Raising a lower bound with T1 and T2 operators, a few at a time: one C–C π bond and one C–S σ bond of thiirene

Thiirene (C₂H₂S, SMILES C1=CS1, with its heavy atoms numbered from the left). It lies in the yz plane. Bond lengths in Å: C1–C2 1.28; C2–S 1.84. We keep 4 electrons in 6 localized RHF/6-31G orbitals, and freeze the other 26. Filled in the mean field: 1 = σ(C2–S), 2 = πx(C1–C2). Empty: 3 = πx*(C1–C2), 4 = σ*(C2–S), 5 = outer πx(C1–C2), 6 = outer p(C2). Outer orbitals lie beyond the valence shells.

Let a_p and b_p remove an up and a down electron from orbital p, and E_pq = a_p†a_q + b_p†b_q. Then H = Σ h_pq E_pq + ½ Σ (pq|rs) (E_pq E_rs − δ_qr E_ps) is defined by these rounded integrals, with h_pq = h_qp and (pq|rs) = (qp|rs) = (rs|pq). Any others are set to zero. That can drop small repulsion integrals, apart from their mean field, which we add to h. With that and the rounding, this H is only a model of the active space. Energies are in millihartree.
h11 = −1834, h22 = −1617, h33 = −1325, h44 = −1286, h55 = −665, h66 = −520, h14 = −184, h16 = −85, h23 = 114, h25 = 184, h35 = −69, h46 = −119
(11|11) = 514, (11|22) = 357, (11|33) = 366, (11|44) = 479, (11|55) = 344, (11|66) = 357, (22|22) = 470, (22|33) = 478, (22|44) = 369, (22|55) = 398, (22|66) = 338, (33|33) = 506, (33|44) = 384, (33|55) = 409, (33|66) = 349, (44|44) = 488, (44|55) = 363, (44|66) = 373, (55|55) = 406, (55|66) = 349, (66|66) = 370
(12|12) = 14, (13|13) = 13, (14|14) = 127, (15|15) = 7, (16|16) = 33, (23|23) = 146, (24|24) = 11, (25|25) = 58, (26|26) = 6, (34|34) = 15, (35|35) = 65, (36|36) = 6, (45|45) = 11, (46|46) = 66, (56|56) = 17
(11|14) = 32, (11|16) = 32, (11|23) = −63, (11|25) = −55, (11|35) = 50, (11|46) = 85, (22|14) = 81, (22|16) = 26, (22|25) = −77, (22|35) = 35, (22|46) = 66, (33|14) = 91, (33|16) = 34, (33|25) = −95, (33|35) = 41, (33|46) = 76, (44|14) = 55, (44|16) = 54, (44|23) = −75, (44|25) = −71, (44|35) = 68, (44|46) = 97, (55|14) = 92, (55|16) = 29, (55|23) = −73, (55|25) = −60, (55|35) = 59, (55|46) = 73, (66|14) = 91, (66|16) = 29, (66|23) = −72, (66|25) = −50, (66|35) = 54, (66|46) = 71
(12|13) = −12, (12|15) = −2, (12|24) = 10, (12|34) = −13, (12|36) = −2, (12|45) = −9, (12|56) = −10, (13|15) = 3, (13|24) = −11, (13|34) = 13, (13|36) = 2, (13|45) = 9, (13|56) = 10, (14|16) = 31, (14|23) = −56, (14|25) = −38, (14|35) = 45, (14|46) = 63, (15|24) = −5, (15|26) = −5, (15|34) = 6, (15|36) = 6, (15|45) = 6, (16|23) = −19, (16|25) = −26, (16|35) = 27, (16|46) = 36, (23|25) = 14, (23|35) = −72, (23|46) = −41, (24|34) = −12, (24|36) = −4, (24|45) = −9, (24|56) = −9, (25|35) = −36, (25|46) = −39, (26|34) = −2, (26|36) = −5, (26|45) = −4, (34|36) = 4, (34|45) = 10, (34|56) = 11, (35|46) = 43, (36|45) = 5, (45|56) = 5

E₀ is the lowest energy of this finite-basis H for 4 electrons with total spin 0. ⟨H⟩ is linear in the moments γ_pq = ⟨E_pq⟩ and Γ(pq|rs) = ⟨E_pq E_rs⟩ − δ_qr γ_ps, the spin-free one- and two-electron reduced density matrices (RDMs). As H is real, we can take the state to be real, with γ_pq = γ_qp and Γ(pq|rs) = Γ(rs|pq) = Γ(qp|sr). Minimizing ⟨H⟩ over all values of the moments that meet a chosen set of necessary conditions is a semidefinite program, and gives a lower bound (the variational 2-RDM method, or bootstrap).

Our operators are the excitations E_pq, the triplet excitations M_pq = √6 b_p†a_q, the singlet pairs S_pq = b_q a_p + b_p a_q, the triplet pairs T_pq = √6 a_q a_p, the hole pairs S† and T†, and c_p = √2 a_p and c†. The square roots only clear fractions. Averaging a state over all directions of its spin leaves γ and Γ unchanged, so we always do so, for trial states too. Then γ and Γ determine the averages of our operators' products, through ⟨a_p†a_q⟩ = γ_pq/2, ⟨a_p†b_r†b_s a_q⟩ = [2Γ(pq|rs) + Γ(ps|rq)]/6 and ⟨a_p†a_r†a_s a_q⟩ = [Γ(pq|rs) − Γ(ps|rq)]/6, and the same with a and b exchanged.

The N-representability conditions that we impose are:
- Sum rules, two for the number of electrons and one for the total spin: Σ γ_pp = 4, Σ_r Γ(pq|rr) = 3γ_pq and Σ_r Γ(pr|rq) = 0.
- The square O†O has ⟨O†O⟩ ≥ 0 for every real combination O of the operators in a chosen basis, so that their moment matrix ⟨A†B⟩ is positive semidefinite. It has a block for each type of operator, and the constant 1 counts as type E. Complete blocks give the P (S, T), Q (S†, T†) and G (E, M) conditions.

For a cubic operator O, the three-body terms cancel in the anticommutator {O†, O} = O†O + OO†, which we take as its square. So ⟨{O†, O}⟩ ≥ 0 is one more condition on the same moments (Erdahl). Cubic operators in the basis get blocks of their own, with entries ⟨{A†, B}⟩. The blocks Ec and Ma hold the products E_pq c_r (spin 1/2) and M_pq a_r (spin 3/2), and if complete they give the T2 condition. Sc and Ta hold S_pq c_r (spin 1/2) and T_pq a_r (spin 3/2), and give T1. Not all are independent, as S_pq c_r + S_qr c_p + S_rp c_q = 0.

This H is small enough to diagonalize, so we do that first. To make a trial state, we take the main kets of the exact lowest state, and optimize and round their amplitudes. This trial state, which we don't normalize, gives an upper bound. In its kets, pq creates the singlet pair a_p†b_q† + a_q†b_p†, and pp creates a_p†b_p†.
ψ = 1000|11 22⟩ − 204|11 33⟩ − 104|22 44⟩ + 25|33 44⟩ − 23|11 55⟩ − 21|12 34⟩ + 20|14 23⟩ + 16|14 25⟩ − 15|11 25⟩ − 10|22 46⟩ − 10|22 66⟩ − 9|11 44⟩ + 9|16 22⟩ + 8|16 25⟩ − 8|22 33⟩ + 7|16 23⟩ + 5|14 35⟩ + 4|14 22⟩ + 3|11 35⟩ − 3|12 45⟩ + 3|14 33⟩ + 3|16 35⟩ − 3|23 44⟩ − 3|23 46⟩ + 3|44 55⟩ − 2|11 66⟩ − 2|12 56⟩ − 2|13 45⟩ − 2|22 55⟩ − 2|25 46⟩ + 2|33 46⟩ + 2|33 66⟩ − |22 35⟩
Its energy is U ≈ −4574.130, and its correlation energy, counted from its first ket, is 56. The orbitals hold 1.97, 1.91, 0.08, 0.03, 0.00 and 0.00 electrons, each rounded separately. By the gap we mean U minus the lower bound, and by a gain or loss a rise or fall of the lower bound. We also use E₀ to judge our progress and decide when to stop.

We start with every linear and quadratic operator in the basis. The bound is then −4575.739.

At each step we look for single operators or small groups that would rule out the current minimizer, and shortlist them, mainly by cheap estimates that use ψ. We try each candidate by solving again, and keep the one that raises the bound most per operator. Those that we show or work through are picked afterwards: the winner, and a sample that favours large gains and violations. Choices are made before rounding, and ties or very near ties are broken arbitrarily. Gains, losses and computed bounds follow from the rounded gaps, so a very small gain or loss shows as zero. Moments, matrix entries, weights and other diagnostics are each rounded from unrounded values, so they can disagree in the last digits, or show as zero when small. Numbers are computed in floating point unless they are called proved. Proved bounds are rounded outwards, and the windows between them come from the printed numbers, as do percentages. By the minimizer we mean the optimal moments, taken near their analytic centre if they aren't unique.

The dual solution is a certificate: it writes ⟨H⟩ as the bound plus nonnegative terms, such as weighted squares. A term's slack is its value in ψ, so the slacks add up to the gap and show where the bound, or ψ, falls short. In a tight certificate, an operator's square can therefore have a large weight only if the operator nearly annihilates ψ. A certificate's split into squares isn't unique, so squares that we quote in different places can come from different splits. If a square averages to −v at the minimizer, forcing it up to zero should raise the bound by about kv²/2, where k is its stiffness. A new operator often gains more than that, since it allows other squares too. One extra solve gives the stiffness of every square: 1/k = gᵀ(∇²Φ)⁻¹g, where g is the gradient of that average with respect to the independent moments, and Φ = −μ Σ log det is the interior-point solver's barrier, summed over the blocks and scalar inequalities, at the central path's point with μ = gap/200.

Step 1. The gap is 1.609. We try 12 candidates, and show 6.
Slack in each block or other part of the certificate, leaving out any that rounds to zero: E 0.97, M 0.19, S 0.17, S† 0.05, T 0.23.
The off-diagonal moments that lower the minimizer's energy most, relative to ψ, are Γ(14|14) = −0.218 (−0.206 in ψ; coefficient 127 in ⟨H⟩, counting every term with this moment), Γ(23|23) = −0.398 (−0.389 in ψ; coefficient 146 in ⟨H⟩), Γ(14|23) = 0.124 (0.117 in ψ; coefficient −112 in ⟨H⟩) and γ25 = −0.0278 (−0.0263 in ψ; coefficient 368 in ⟨H⟩).
add | lowest eigenvector of the enlarged matrix | eigenvalue −v | eigenvector's square in ψ | k | kv²/2 | gain
E13c2 | E13c2 | −0.00028 | 0.0055 | 7400 | <0.001 | 0.000
E21c1, E31c4, E34c1 | 0.7 E34c1 − 0.6 E31c4 − 0.3 E21c1 | −0.0090 | 0.0024 | 8800 | 0.36 | 0.360
E42c3 | E42c3 | −0.0028 | 0.0016 | 8200 | 0.032 | 0.032
M31a4, M32a3, M41a3 | 0.9 M32a3 + 0.3 M31a4 + 0.2 M41a3 | −0.0077 | 0.0014 | 12000 | 0.36 | 0.475
M32a3, M41a3 | M32a3 + 0.2 M41a3 | −0.0070 | 0.0013 | 7800 | 0.19 | 0.231
S13c2 | S13c2 | −0.0012 | 0.0021 | 8000 | 0.006 | 0.006
We keep M31a4, M32a3 and M41a3.

Step 2. The gap is 1.134. We try 29 candidates, and show 6.
Slack by part: E 0.63, M 0.07, S 0.14, S† 0.03, T 0.09, Ma 0.17.
Off the diagonal, the energy is lowered most by Γ(14|23) = 0.127 (0.117 in ψ; coefficient −112 in ⟨H⟩), Γ(23|23) = −0.395 (−0.389 in ψ; coefficient 146 in ⟨H⟩) and Γ(25|25) = −0.051 (−0.044 in ψ; coefficient 58 in ⟨H⟩).
The minimizer has Γ(33|33) = 0.0823 (0.0797 in ψ). For A = M32a3, B = M41a3 and C = M44a5,
⟨{A†, A}⟩ = 3γ33 − Γ(22|33) − 2Γ(23|32) − 3Γ(33|33) = 0.005626
⟨{A†, B}⟩ = −2Γ(12|34) − Γ(14|32) = −0.04105, ⟨{B†, B}⟩ = 3γ44 + Γ(11|33) − 2Γ(11|44) − Γ(13|31) − Γ(14|41) − 2Γ(33|44) − Γ(34|43) = 0.2995
⟨{A†, C}⟩ = 0, ⟨{B†, C}⟩ = Γ(14|35) − Γ(15|34) = −0.0078, ⟨{C†, C}⟩ = 3γ44 − 3Γ(44|44) − Γ(44|55) − 2Γ(45|54) = 0.018
So O = A + 0.14B + 0.06C has ⟨{O†, O}⟩ = −0.000064, against 0.0012 in ψ.
Adding M44a5 would give the enlarged matrix the lowest eigenvalue −0.000077, whose eigenvector's square has stiffness 680000, which suggests a gain of 0.002. It gains 0.007.
Other candidates:
add | eigenvector | −v | in ψ | k | kv²/2 | gain
M13a4 | 0.8 M32a3 + 0.6 M31a4 + 0.1 M41a3 − 0.015 M13a4 | −0.0010 | 0.00072 | 68000 | 0.034 | 0.074
M22a3 | M32a3 + 0.1 M41a3 − 0.09 M22a3 + … | −0.00010 | 0.0010 | 460000 | 0.002 | 0.008
M41a5, M42a4 | 0.6 M42a4 + 0.5 M31a4 − 0.5 M32a3 − 0.2 M41a3 + … | −0.0020 | 0.0023 | 2900 | 0.006 | 0.019
M42a4 | 0.7 M31a4 − 0.5 M32a3 + 0.4 M42a4 − 0.1 M41a3 | −0.0012 | 0.0019 | 4900 | 0.004 | 0.013
M43a4 | 0.9 M31a4 + 0.5 M32a3 − 0.2 M43a4 + 0.1 M41a3 | −0.00031 | 0.0011 | 35000 | 0.002 | 0.006
We keep M13a4, which takes two electrons from πx*(C1–C2) and σ*(C2–S) and puts one into σ(C2–S).

Step 3. The gap is 1.060. We try 30 candidates, and show 9.
The minimizer has Γ(12|42) = −0.0012 (0.0000 in ψ; coefficient 20 in ⟨H⟩). For A = M21a4, B = M42a4, C = M41a3 and D = M41a5,
⟨{A†, A}⟩ = 3γ22 − 2Γ(11|22) + Γ(11|44) − Γ(12|21) − Γ(14|41) − 2Γ(22|44) − Γ(24|42) = 0.0011
⟨{A†, B}⟩ = −3Γ(12|42) = 0.0037, ⟨{B†, B}⟩ = 3γ44 − Γ(22|44) − 2Γ(24|42) − 3Γ(44|44) = 0.0247
⟨{A†, C}⟩ = −3Γ(24|34) = 0.0011, ⟨{B†, C}⟩ = Γ(12|34) − Γ(14|32) = 0.0781, ⟨{C†, C}⟩ = 3γ44 + Γ(11|33) − 2Γ(11|44) − Γ(13|31) − Γ(14|41) − 2Γ(33|44) − Γ(34|43) = 0.298
⟨{A†, D}⟩ = −3Γ(24|54) = −0.0003, ⟨{B†, D}⟩ = Γ(12|54) − Γ(14|52) = 0.0147, ⟨{C†, D}⟩ = Γ(11|35) − Γ(13|51) − Γ(34|45) − 2Γ(35|44) = −0.006, ⟨{D†, D}⟩ = 3γ44 − 2Γ(11|44) + Γ(11|55) − Γ(14|41) − Γ(15|51) − 2Γ(44|55) − Γ(45|54) = 0.074
So O = A − B + 0.3C + 0.2D has ⟨{O†, O}⟩ = −0.0047, against 0.0081 in ψ.
Adding M21a4, M41a5 and M42a4 would give eigenvalue −0.0052 and stiffness 1500, so we expect 0.020. They gain 0.042, and separately they gain 0.005, 0.004 and 0.029.
Other candidates:
add | eigenvector | −v | in ψ | k | kv²/2 | gain
M14a5 | M31a4 + 0.04 M41a3 + 0.003 M14a5 + … | −0.000062 | 0.00051 | 440000 | 0.001 | 0.004
M21a6 | M31a4 + 0.06 M21a6 + 0.04 M41a3 − 0.03 M32a3 + … | −0.00026 | 0.00048 | 220000 | 0.007 | 0.014
M22a3 | M32a3 + 0.1 M41a3 − 0.1 M22a3 + … | −0.00010 | 0.00048 | 470000 | 0.002 | 0.008
M22a5 | M32a3 + 0.2 M22a5 + 0.1 M41a3 + … | −0.00057 | 0.00025 | 160000 | 0.026 | 0.040
M42a4 | 0.6 M32a3 − 0.6 M42a4 − 0.5 M31a4 + 0.2 M41a3 + … | −0.0027 | 0.0021 | 2700 | 0.010 | 0.029
M43a4 | 0.8 M31a4 + 0.6 M32a3 − 0.1 M43a4 + 0.1 M41a3 + … | −0.00020 | 0.00076 | 48000 | 0.001 | 0.004
M54a6 | M31a4 + 0.1 M54a6 + 0.04 M41a3 + … | −0.00011 | 0.00029 | 400000 | 0.002 | 0.007
S11c4, S11c6, S23c1 | 0.9 S11c4 + 0.3 S23c1 + 0.1 S11c6 | −0.0025 | 0.0011 | 3200 | 0.010 | 0.011
We keep M22a5, which takes two electrons from πx(C1–C2) and outer πx(C1–C2) and puts one into πx(C1–C2).

Step 4. The gap is 1.020. We try 48 candidates, and show 8.
(a) The minimizer has Γ(12|42) = −0.0015 (0.0000 in ψ; coefficient 20 in ⟨H⟩). For A = M21a4, B = M42a4, C = M41a3 and D = M41a5,
⟨{A†, A}⟩ = 3γ22 − 2Γ(11|22) + Γ(11|44) − Γ(12|21) − Γ(14|41) − 2Γ(22|44) − Γ(24|42) = 0.0013
⟨{A†, B}⟩ = −3Γ(12|42) = 0.0046, ⟨{B†, B}⟩ = 3γ44 − Γ(22|44) − 2Γ(24|42) − 3Γ(44|44) = 0.0244
⟨{A†, C}⟩ = −3Γ(24|34) = 0.0010, ⟨{B†, C}⟩ = Γ(12|34) − Γ(14|32) = 0.0775, ⟨{C†, C}⟩ = 3γ44 + Γ(11|33) − 2Γ(11|44) − Γ(13|31) − Γ(14|41) − 2Γ(33|44) − Γ(34|43) = 0.298
⟨{A†, D}⟩ = −3Γ(24|54) = 0.000, ⟨{B†, D}⟩ = Γ(12|54) − Γ(14|52) = 0.015, ⟨{C†, D}⟩ = Γ(11|35) − Γ(13|51) − Γ(34|45) − 2Γ(35|44) = −0.007, ⟨{D†, D}⟩ = 3γ44 − 2Γ(11|44) + Γ(11|55) − Γ(14|41) − Γ(15|51) − 2Γ(44|55) − Γ(45|54) = 0.07
So O = A − B + 0.3C + 0.2D has ⟨{O†, O}⟩ = −0.0066, against 0.0081 in ψ.
Adding M21a4, M41a5 and M42a4 would give eigenvalue −0.0060 and stiffness 1400, so we expect 0.025. They gain 0.037, and separately they gain 0.003, 0.004 and 0.026.
(b) The minimizer has Γ(33|44) = 0.0097 (0.0074 in ψ) and Γ(12|43) = 0.0032 (0.0020 in ψ; coefficient −26 in ⟨H⟩). For A = M31a4, B = M42a4 and C = M41a3,
⟨{A†, A}⟩ = 3γ33 − 2Γ(11|33) + Γ(11|44) − Γ(13|31) − Γ(14|41) − 2Γ(33|44) − Γ(34|43) = 0.0010
⟨{A†, B}⟩ = −2Γ(12|43) − Γ(13|42) = −0.0074, ⟨{B†, B}⟩ = 3γ44 − Γ(22|44) − 2Γ(24|42) − 3Γ(44|44) = 0.0244
⟨{A†, C}⟩ = −3Γ(34|34) = −0.016, ⟨{B†, C}⟩ = Γ(12|34) − Γ(14|32) = 0.077, ⟨{C†, C}⟩ = 3γ44 + Γ(11|33) − 2Γ(11|44) − Γ(13|31) − Γ(14|41) − 2Γ(33|44) − Γ(34|43) = 0.30
So O = A + 0.5B − 0.1C has ⟨{O†, O}⟩ = −0.0018, against 0.0022 in ψ.
Adding M42a4 would give eigenvalue −0.0031 and stiffness 2300, so we expect 0.011. It gains 0.026.
Gains from other candidates: M11a3, M21a4 and M42a4 → 0.036; M12a3, M31a3 and M32a4 → 0.008; M31a3, M32a4 and M41a4 → 0.006; S11c4, S11c6 and S23c1 → 0.008; S11c4 and S23c1 → 0.003; S11c4, S23c1 and S23c4 → 0.005.
We keep M42a4, which takes two electrons from πx(C1–C2) and σ*(C2–S) and puts one into σ*(C2–S).

Step 5. The gap is 0.994. We try 48 candidates, and show 7.
Terms with most slack, taking at most one from each block: the square of E23 + 0.77 E25 − 0.43 E35 − 0.41 + … with weight 172 has 0.29.
(a) The minimizer has Γ(11|33) = 0.1644 (0.1620 in ψ) and Γ(33|44) = 0.0082 (0.0074 in ψ). For A = M31a4, B = M21a6 and C = M41a3,
⟨{A†, A}⟩ = 3γ33 − 2Γ(11|33) + Γ(11|44) − Γ(13|31) − Γ(14|41) − 2Γ(33|44) − Γ(34|43) = 0.00106
⟨{A†, B}⟩ = −2Γ(23|46) − Γ(26|43) = −0.0043, ⟨{B†, B}⟩ = 3γ22 − 2Γ(11|22) + Γ(11|66) − Γ(12|21) − Γ(16|61) − 2Γ(22|66) − Γ(26|62) = 0.065
⟨{A†, C}⟩ = −3Γ(34|34) = −0.0172, ⟨{B†, C}⟩ = −2Γ(24|36) − Γ(26|34) = 0.001, ⟨{C†, C}⟩ = 3γ44 + Γ(11|33) − 2Γ(11|44) − Γ(13|31) − Γ(14|41) − 2Γ(33|44) − Γ(34|43) = 0.302
So O = A + 0.07B + 0.06C has ⟨{O†, O}⟩ = −0.00019, against 0.00059 in ψ.
Adding M21a6 would give eigenvalue −0.00028 and stiffness 210000, so we expect 0.008. It gains 0.015.
(b) The minimizer has Γ(11|33) = 0.1644 (0.1620 in ψ) and Γ(33|44) = 0.0082 (0.0074 in ψ). For A = M31a4, B = M41a3 and C = M24a6,
⟨{A†, A}⟩ = 3γ33 − 2Γ(11|33) + Γ(11|44) − Γ(13|31) − Γ(14|41) − 2Γ(33|44) − Γ(34|43) = 0.00106
⟨{A†, B}⟩ = −3Γ(34|34) = −0.0172, ⟨{B†, B}⟩ = 3γ44 + Γ(11|33) − 2Γ(11|44) − Γ(13|31) − Γ(14|41) − 2Γ(33|44) − Γ(34|43) = 0.302
⟨{A†, C}⟩ = Γ(13|26) + 2Γ(16|23) = 0.034, ⟨{B†, C}⟩ = 0, ⟨{C†, C}⟩ = 3γ22 − 2Γ(22|44) − 2Γ(22|66) − Γ(24|42) − Γ(26|62) + Γ(44|66) − Γ(46|64) = 5.66
So O = A + 0.06B − 0.006C has ⟨{O†, O}⟩ = −0.00012, against 0.00029 in ψ.
Adding M24a6 would give eigenvalue −0.00021 and stiffness 450000, so we expect 0.010. It gains 0.015.
Gains from other candidates: E31c4, E51c4 and E54c1 → 0.002; M11a2, M21a4 and M41a5 → 0.022; M21a4 and M41a5 → 0.011; M23a5 → 0.011; M31a6 → 0.015.
We keep M21a6, which takes two electrons from σ(C2–S) and outer p(C2) and puts one into πx(C1–C2). Since M21a6 takes an electron from the nearly empty outer p(C2), and its adjoint puts an electron into the nearly full σ(C2–S), both nearly annihilate ψ, and its square averages to only 0.066 there. The new certificate has M21a6 in the square of M31a4 − 0.06 M32a3 + 0.04 M21a6 + 0.04 M41a3 + …, with weight 88, and its cross terms with M21a6 supply −14 of the coefficient −82 of Γ(23|46) in ⟨H⟩.

Step 6. The gap is 0.979. We try 47 candidates, and show 10.
(a) The minimizer has Γ(11|33) = 0.1647 (0.1620 in ψ). For A = M31a4, B = M32a3, C = M21a6 and D = M24a6,
⟨{A†, A}⟩ = 3γ33 − 2Γ(11|33) + Γ(11|44) − Γ(13|31) − Γ(14|41) − 2Γ(33|44) − Γ(34|43) = 0.00118
⟨{A†, B}⟩ = Γ(12|43) − Γ(13|42) = 0.00234, ⟨{B†, B}⟩ = 3γ33 − Γ(22|33) − 2Γ(23|32) − 3Γ(33|33) = 0.00536
⟨{A†, C}⟩ = −2Γ(23|46) − Γ(26|43) = −0.0026, ⟨{B†, C}⟩ = 0, ⟨{C†, C}⟩ = 3γ22 − 2Γ(11|22) + Γ(11|66) − Γ(12|21) − Γ(16|61) − 2Γ(22|66) − Γ(26|62) = 0.065
⟨{A†, D}⟩ = Γ(13|26) + 2Γ(16|23) = 0.0353, ⟨{B†, D}⟩ = 0, ⟨{C†, D}⟩ = −Γ(12|24) − 2Γ(14|22) + Γ(14|66) − Γ(16|64) = −0.02, ⟨{D†, D}⟩ = 3γ22 − 2Γ(22|44) − 2Γ(22|66) − Γ(24|42) − Γ(26|62) + Γ(44|66) − Γ(46|64) = 5.66
So O = A − 0.4B + 0.04C − 0.006D has ⟨{O†, O}⟩ = −0.00015, against 0.00024 in ψ.
Adding M24a6 would give eigenvalue −0.00021 and stiffness 480000, so we expect 0.011. It gains 0.017.
(b) The minimizer has γ33 = 0.0865 (0.0849 in ψ) and Γ(13|31) = −0.0853 (−0.0833 in ψ; coefficient 13 in ⟨H⟩). For A = S13c4, B = S15c4 and C = S22c3,
⟨{A†, A}⟩ = 4 − 2γ11 − 2γ33 − 2γ44 + 2Γ(11|33) + Γ(11|44) + 2Γ(13|31) + Γ(33|44) = 0.00253
⟨{A†, B}⟩ = −2γ35 + 2Γ(11|35) + 2Γ(13|51) + Γ(35|44) = −0.00292, ⟨{B†, B}⟩ = 4 − 2γ11 − 2γ44 − 2γ55 + Γ(11|44) + 2Γ(11|55) + 2Γ(15|51) + Γ(44|55) = 0.0062
⟨{A†, C}⟩ = −2Γ(12|42) = 0.00274, ⟨{B†, C}⟩ = 0, ⟨{C†, C}⟩ = 8 − 8γ22 − 4γ33 + 4Γ(22|22) + 4Γ(22|33) = 0.0055
So O = A + 0.5B − 0.5C has ⟨{O†, O}⟩ = −0.00021, against 0.0042 in ψ.
Adding S13c4, S15c4 and S22c3 would give eigenvalue −0.00015 and stiffness 3800, so we expect less than 0.001. They gain 0.000.
Gains from other candidates: E31c4, E51c4 and E54c1 → 0.002; M11a5 → 0.005; M21a4 → 0.003; M21a4 and M41a5 → 0.014; M32a5 → 0.008; M42a6 → 0.004; M53a5 → 0.002; M62a6 → 0.005.
We keep M24a6, which takes two electrons from σ*(C2–S) and outer p(C2) and puts one into πx(C1–C2).

Step 7. The gap is 0.962. We try 49 candidates, and show 10.
add | eigenvector | −v | in ψ | k | kv²/2 | gain
E31c4, E51c4, E54c1 | 0.9 E31c4 + 0.5 E51c4 − 0.2 E54c1 | −0.00029 | 0.0013 | 14000 | 0.001 | 0.000
M11a2 | 0.7 M32a3 + 0.6 M11a2 − 0.4 M42a4 + 0.1 M22a5 + … | −0.00067 | 0.0010 | 22000 | 0.005 | 0.010
M11a2, M21a4, M41a5 | 0.8 M21a4 − 0.5 M11a2 − 0.4 M42a4 + 0.2 M41a5 + … | −0.0049 | 0.0025 | 630 | 0.008 | 0.041
M11a4, M33a4 | 0.8 M33a4 − 0.6 M11a4 | −0.00057 | 0.0019 | 7500 | 0.001 | 0.001
M11a5 | M31a4 − 0.2 M11a5 − 0.1 M22a5 + 0.07 M41a3 + … | −0.00033 | 0.00059 | 45000 | 0.002 | 0.005
M14a5 | 0.9 M31a4 + 0.3 M32a3 − 0.1 M42a4 + 0.006 M14a5 + … | −0.00011 | 0.00029 | 180000 | 0.001 | 0.004
M21a3, M33a4, M51a3 | M33a4 + 0.1 M21a3 + 0.05 M51a3 | −0.0013 | 0.0017 | 18000 | 0.015 | 0.016
M21a4 | 0.9 M21a4 − 0.4 M42a4 + 0.1 M31a4 + 0.1 M21a6 + … | −0.0024 | 0.0025 | 1500 | 0.004 | 0.014
M41a5 | 0.7 M31a4 + 0.6 M32a3 − 0.3 M42a4 + 0.1 M41a5 + … | −0.00027 | 0.00045 | 62000 | 0.002 | 0.007
M43a4 | 0.8 M31a4 + 0.5 M32a3 − 0.2 M43a4 + 0.1 M41a3 + … | −0.00035 | 0.00059 | 25000 | 0.002 | 0.005
We keep M21a4, which takes two electrons from σ(C2–S) and σ*(C2–S) and puts one into πx(C1–C2). Since M21a4 takes an electron from the nearly empty σ*(C2–S), and its adjoint puts an electron into the nearly full σ(C2–S), both nearly annihilate ψ, and its square averages to only 0.0032 there. The new certificate has M21a4 in the square of M31a4 + 0.81 M21a4 − 0.64 M32a3 + 0.14 M21a6 + …, with weight 22, and its cross terms with M21a4 supply 108 of the coefficient 228 of γ23 in ⟨H⟩.

Step 8. The gap is 0.948. We try 48 candidates, and show 9.
add | eigenvector | −v | in ψ | k | kv²/2 | gain
E31c3, E33c1, E34c2 | 0.9 E31c3 + 0.4 E33c1 + 0.08 E34c2 | −0.00038 | 0.0014 | 29000 | 0.002 | 0.003
M11a3 | 0.9 M21a4 − 0.4 M31a4 + 0.2 M11a3 − 0.1 M42a4 + … | −0.0010 | 0.0010 | 23000 | 0.012 | 0.014
M11a4, M33a4, M51a3 | 0.8 M33a4 − 0.6 M11a4 + 0.05 M51a3 | −0.0013 | 0.0018 | 7700 | 0.007 | 0.006
M12a4 | M21a4 + 0.1 M31a4 + 0.1 M21a6 + 0.05 M12a4 + … | −0.00082 | 0.0011 | 28000 | 0.009 | 0.019
M12a4, M43a4, M44a5 | 0.8 M31a4 − 0.5 M43a4 + 0.2 M44a5 − 0.2 M21a4 + … | −0.0020 | 0.0012 | 5800 | 0.012 | 0.038
M21a3, M33a4 | M33a4 + 0.1 M21a3 | −0.00069 | 0.0019 | 21000 | 0.005 | 0.005
M43a4 | 0.7 M21a4 − 0.6 M31a4 + 0.3 M43a4 − 0.2 M32a3 + … | −0.00094 | 0.00093 | 20000 | 0.009 | 0.014
M51a6 | 0.8 M31a4 − 0.5 M21a4 − 0.2 M32a3 − 0.2 M51a6 + … | −0.000068 | 0.00065 | 81000 | <0.001 | 0.002
M62a6 | M32a3 + 0.2 M62a6 + 0.1 M22a5 + 0.1 M41a3 + … | −0.00010 | 0.00034 | 470000 | 0.002 | 0.005
We keep M12a4, which takes two electrons from πx(C1–C2) and σ*(C2–S) and puts one into σ(C2–S).

Step 9. The gap is 0.929. We try 48 candidates, and show 7.
add | eigenvector | −v | in ψ | k | kv²/2 | gain
E31c3, E33c1, E34c2 | 0.9 E31c3 + 0.4 E33c1 + 0.08 E34c2 | −0.00032 | 0.0014 | 27000 | 0.001 | 0.002
M22a3 | 0.7 M21a4 − 0.5 M31a4 − 0.3 M32a3 − 0.2 M22a3 + … | −0.00010 | 0.00079 | 71000 | <0.001 | 0.003
M23a5 | M32a3 + 0.1 M22a5 + 0.1 M41a3 − 0.005 M23a5 + … | −0.00013 | 0.00021 | 710000 | 0.006 | 0.012
M41a2 | M21a4 − 0.2 M31a4 − 0.1 M42a4 − 0.006 M41a2 + … | −0.00014 | 0.0010 | 43000 | <0.001 | 0.003
M43a4, M44a5 | 0.8 M31a4 − 0.4 M43a4 + 0.2 M44a5 − 0.2 M21a4 + … | −0.0018 | 0.0012 | 6000 | 0.010 | 0.019
M51a4 | 0.6 M31a4 − 0.6 M21a4 + 0.4 M32a3 + 0.4 M51a4 + … | −0.00049 | 0.00050 | 57000 | 0.007 | 0.016
S11c4, S13c2, S15c2 | 0.9 S13c2 + 0.4 S15c2 − 0.1 S11c4 | −0.00043 | 0.0014 | 9200 | 0.001 | 0.001
We keep M51a4, which takes two electrons from σ(C2–S) and σ*(C2–S) and puts one into outer πx(C1–C2). The new certificate has M51a4 in the square of M32a3 + 0.75 M31a4 − 0.28 M21a4 + 0.24 M51a4 − 0.014 M13a4 + …, with weight 48, and its cross terms with M51a4 supply 0.95 of the coefficient 6 of Γ(13|15) in ⟨H⟩.

Step 10. The gap is 0.913. We try 48 candidates, and show 10.
add | eigenvector | −v | in ψ | k | kv²/2 | gain
E31c4, E51c4, E54c1 | 0.8 E31c4 + 0.5 E51c4 − 0.2 E54c1 | −0.00030 | 0.0013 | 14000 | 0.001 | 0.001
M11a3 | 0.8 M31a4 − 0.3 M11a3 + 0.3 M51a4 − 0.3 M21a4 + … | −0.0010 | 0.0011 | 12000 | 0.006 | 0.014
M11a4, M33a4 | 0.8 M33a4 − 0.7 M11a4 | −0.00043 | 0.0019 | 7100 | 0.001 | 0.001
M11a4, M33a4, M51a3 | 0.8 M33a4 − 0.6 M11a4 + 0.05 M51a3 | −0.0010 | 0.0018 | 7100 | 0.004 | 0.003
M21a3, M33a4, M51a3 | M33a4 + 0.1 M21a3 + 0.05 M51a3 | −0.0011 | 0.0017 | 20000 | 0.012 | 0.012
M41a5 | 0.6 M31a4 + 0.5 M21a4 + 0.5 M32a3 + 0.1 M41a5 + … | −0.00034 | 0.00069 | 60000 | 0.003 | 0.010
M43a4 | 0.8 M31a4 − 0.4 M43a4 + 0.3 M51a4 + 0.2 M32a3 + … | −0.0011 | 0.0010 | 8800 | 0.005 | 0.013
M43a4, M44a5 | 0.8 M31a4 − 0.5 M43a4 + 0.2 M44a5 + 0.2 M51a4 + … | −0.0020 | 0.0013 | 5200 | 0.010 | 0.019
M44a5 | 0.9 M31a4 − 0.3 M21a4 + 0.2 M44a5 + 0.1 M51a4 + … | −0.00041 | 0.00054 | 54000 | 0.005 | 0.010
S13c2, S15c2 | 0.9 S13c2 + 0.4 S15c2 | −0.00044 | 0.0015 | 8200 | 0.001 | 0.001
We keep M11a3, which takes two electrons from σ(C2–S) and πx*(C1–C2) and puts one into σ(C2–S).

Step 11. The gap is 0.899. We try 42 candidates, and show 4.
Gains from some candidates: M14a5, M22a3 and M41a5 → 0.023; M14a5 and M41a5 → 0.022; M41a5 → 0.012; S13c2, S15c2 and S25c1 → 0.001.
A larger group can help where its members can't. So when progress is slow, we may also add many of a block's operators at once, and repeatedly drop those that the certificate needs least. Of the groups along the way that are small enough for one step (never over 14) and keep over 15% of the gain that the pruning starts with, we take the one that gains most per operator. Blocks that are hardly violated or lack fewer than four operators are left out. A dash means that the operators added gain too little to be worth pruning, or that pruning left no such group. In blocks Ec, Ma and Sc the pruning starts from only 64 of the missing operators.
block | lowest eigenvalue if complete | missing operators | gain from all | group left by pruning | its gain | per operator
Ec | −0.0044 | 216 | 0.838 | E11c2, E13c1, E14c3, E22c2, E22c3, E23c3, E23c5, E32c2, E32c3, E35c2, E41c3, E43c1 | 0.073 | 0.0061
Ma | −0.0049 | 78 | 0.562 | M14a5, M21a2, M23a4, M23a5, M31a3, M32a4, M32a5, M34a5, M41a4, M41a5, M51a3, M52a3, M61a6 | 0.165 | 0.013
Sc | −0.0044 | 90 | 0.277 | – | – | –
We keep M14a5, M21a2, M23a4, M23a5, M31a3, M32a4, M32a5, M34a5, M41a4, M41a5, M51a3, M52a3 and M61a6.

In tables, O combines the new operators, and perhaps some already in the basis, so that its square has a negative average at the minimizer.

Step 12, showing only what we keep:
step | gap | add | O | ⟨{O†, O}⟩ | in ψ | gain
12 | 0.734 | M33a4, M53a4 | M31a3 + 0.7 M33a4 − 0.45 M32a4 − 0.4 M53a4 + 0.1 M34a5 + 0.04 M23a4 | −0.0020 | 0.0026 | 0.049

At steps 3 and 12 we also tried adding many operators at once and pruning them, but got no better small group. With 27 operators added, the bound is −4574.815 and the gap is 0.685. We stop here to keep the program small.

To judge what completing one block would gain, we can add up kv²/2 over the negative eigenvectors that it would have at the last minimizer:
block | lowest eigenvalue | Σ kv²/2 | gain
Ec | −0.0029 | 0.90 | 0.624
Ma | −0.0035 | 0.28 | 0.348
Sc | −0.0038 | 0.059 | 0.104
Ta | 0.0002 | 0 | 0.000
Completing every cubic block would leave a gap of 0.061.

To see which of the first 11 choices still matter, we take each out of the final basis in turn:
operators | gain when added | loss if removed now
M31a4, M32a3, M41a3 | 0.475 | 0.336
M13a4 | 0.074 | 0.045
M22a5 | 0.040 | 0.033
M42a4 | 0.026 | 0.032
M21a6 | 0.015 | 0.072
M24a6 | 0.017 | 0.039
M21a4 | 0.014 | 0.113
M12a4 | 0.019 | 0.022
M51a4 | 0.016 | 0.008
M11a3 | 0.014 | 0.005
M14a5, M21a2, M23a4, M23a5, M31a3, M32a4, M32a5, M34a5, M41a4, M41a5, M51a3, M52a3, M61a6 | 0.165 | 0.214

The sum-of-squares certificate for the conditions that we chose, rounded to rational numbers and verified in exact arithmetic, proves E₀ ≥ −4574.816. These are some of its main squares:
weight | operator | slack
94 | S33 + 0.2 S22 + 0.2 S35 − 0.18 S25 + … | 0.01
99 | M32a3 + 0.27 M32a5 − 0.25 M21a4 + 0.14 M51a4 + … | 0.02
68 | M31a3 + 0.56 M41a4 + 0.52 M61a6 − 0.34 M32a4 + … | 0.07
66 | M31a4 + 0.5 M21a4 + 0.24 M52a3 + 0.17 M32a5 + … | 0.03
20 | M42a4 − 0.73 M41a5 + 0.64 M32a5 − 0.25 M21a4 + … | 0.02
17 | M52a3 + 0.61 M41a5 − 0.27 M51a4 + 0.24 M32a5 + … | 0.02
To see why S33 and S22 go together, note that S33|11 33⟩ = S22|11 22⟩. These kets have amplitudes −204 and 1000 in ψ, so they cancel in S33 + 0.2 S22. Its square averages to 0.0005 in ψ, against 0.16 for S33 alone.

With the trial state, we have proved −4574.816 ≤ E₀ ≤ −4574.130, a window of 0.686, or 1.2% of ψ's correlation energy. Our earlier diagonalization gave E₀ ≈ −4574.168, so the lower bound is off by 0.648 and the upper by 0.038.